An electron in a ring with a magnetic field and a Robin wall: local-energy bounds

In effective atomic units, H = ½(−i∇ + A)² acts in the 2D continuum region 3 < r < 6, with ∂ψ/∂r = ½ψ at r = 3 and ψ = 0 at r = 6. The vector potential A_φ = 0.125r describes a uniform field B = 0.25. States go as e^(imφ). Bound E, the lowest level with m = −1, from both sides. Levels are counted within that sector.

Bounds, including intermediate ones, are rounded outwards (lower ones down, upper ones up). Gaps and shortfalls come from the printed numbers.

Here ½(m/r + A_φ)² = 0.5/r² − 0.125 + 0.0078125r². Since −0.125 + 0.0078125r² ≥ −7/128, and the lowest level without it is at least 0.3149, E ≥ 0.2602.

Put r = 3 + 3x and write the radial function as f(x). On 0 < x < 1,
  Hf = [−(64 + 128x + 64x²)f″ − (64 + 64x)f′ + (1 + 36x + 342x² + 324x³ + 81x⁴)f]/(1152 + 2304x + 1152x²).
The boundary conditions are f′(0) = (3/2)f(0) and f(1) = 0. If f > 0 inside, E lies between the extremes of the local energy e = Hf/f (Barta). For e to stay finite, f needs f″(1) = −½f′(1).

Degree 3 allows:
  f = (1 − x)(2 + 5x − 3x²) = 2 + 3x − 8x² + 3x³,
  f′ = 3 − 16x + 9x²,
  f″ = −16 + 18x,
  (1152 + 2304x + 1152x²)·Hf = 834 + 1803x − 48x² − 339x³ − 1494x⁴ − 1323x⁵ + 324x⁶ + 243x⁷,
  e = (278 + 879x + 863x² + 750x³ + 252x⁴ − 189x⁵ − 81x⁶)/(768 + 3456x + 3456x² − 384x³ − 1152x⁴).
Expand both polynomials in x^j(1 − x)^(6 − j):
j | numerator | denominator | ratio
0 | 278 | 768 | 0.362
1 | 2547 | 8064 | 0.316
2 | 9428 | 32256 | 0.292
3 | 18552 | 63360 | 0.293
4 | 20640 | 64512 | 0.320
5 | 12080 | 32256 | 0.375
6 | 2752 | 6144 | 0.448
The denominators are positive, so f has no other zero and e is a weighted mean of the ratios. Rows 2 and 6 prove 0.292 ≤ E ≤ 0.448.

Degree 8 does better:
  f = (1 − x)(516 + 1290x − 595x² − 541x³ + 200x⁴ + 268x⁵ − 186x⁶ + 36x⁷) = 516 + 774x − 1885x² + 54x³ + 741x⁴ + 68x⁵ − 454x⁶ + 222x⁷ − 36x⁸,
  f′ = 774 − 3770x + 162x² + 2964x³ + 340x⁴ − 2724x⁵ + 1554x⁶ − 288x⁷,
  f″ = −3770 + 324x + 8892x² + 1360x³ − 13620x⁴ + 9324x⁵ − 2016x⁶,
  (1152 + 2304x + 1152x²)·Hf = 192260 + 672918x + 64083x² − 1081930x³ − 432357x⁴ + 709326x⁵ + 2339x⁶ − 168120x⁷ + 82197x⁸ − 66960x⁹ + 22842x¹⁰ + 6318x¹¹ − 2916x¹²,
  e = (192260 + 865178x + 929261x² − 152669x³ − 585026x⁴ + 124300x⁵ + 126639x⁶ − 41481x⁷ + 40716x⁸ − 26244x⁹ − 3402x¹⁰ + 2916x¹¹)/(594432 + 2674944x + 2881152x² − 508032x³ − 1701504x⁴ + 146304x⁵ + 633600x⁶ − 78336x⁷ − 131328x⁸ + 41472x⁹).
Expand both polynomials in x^j(1 − x)^(11 − j):
j | numerator | denominator | ratio
0 | 192260 | 594432 | 0.3234348
1 | 2980038 | 9213696 | 0.3234357
2 | 20155341 | 62324352 | 0.3233943
3 | 78866590 | 243876096 | 0.3233879
4 | 198914178 | 615111552 | 0.3233790
5 | 340323810 | 1052393472 | 0.3233808
6 | 403973291 | 1249068672 | 0.3234196
7 | 333513540 | 1031095296 | 0.3234556
8 | 188203992 | 581906304 | 0.3234266
9 | 69378336 | 214539264 | 0.3233829
10 | 15092784 | 46665216 | 0.3234269
11 | 1472448 | 4552704 | 0.3234227
Rows 4 and 7 prove 0.3233790 ≤ E ≤ 0.3234556. Subdivision sharpens that to 0.3233932 ≤ E ≤ 0.3234349, with e least near x = 0.29.

The next level in the sector is Δ ≈ 1.17 higher. Polynomials fitted to flatten e about a numerical solution's energy, checked exactly, give:
degree | lower | upper | gap/Δ | seconds
5 | 0.317 | 0.330 | 0.011 | 0.007
7 | 0.32314 | 0.32368 | 4.6e-4 | 0.01
9 | 0.3234063 | 0.3234093 | 2.6e-6 | 0.02
11 | 0.32340764 | 0.32340799 | 3.0e-7 | 0.02

At E ≈ 0.3234 the eigenfunction's series begins 1 + 1.5x − 3.65x² + 0.105x³ + 1.43x⁴ + 0.163x⁵, and f/516 begins 1 + 1.5x − 3.65x² + 0.105x³ + 1.44x⁴ + 0.132x⁵. The printed f of degree 8 has ⟨r⟩ ≈ 4.063, against 4.063 for the eigenfunction (both uncertified). Its bounds are 3.6e-5 Δ apart, while its mean energy agrees with E to 1e-8 Δ. The comparison bound falls short of the best upper bound by 0.054 Δ (potential's minimum).

Local-energy bounds on the same level with ∂ψ/∂r = −σψ at r = 6:
σ | lower | upper
0 | 0.1208 | 0.1209
0.2 | 0.1595 | 0.1596
2 | 0.2690 | 0.2691
∞ (ψ = 0) | 0.3234 | 0.3235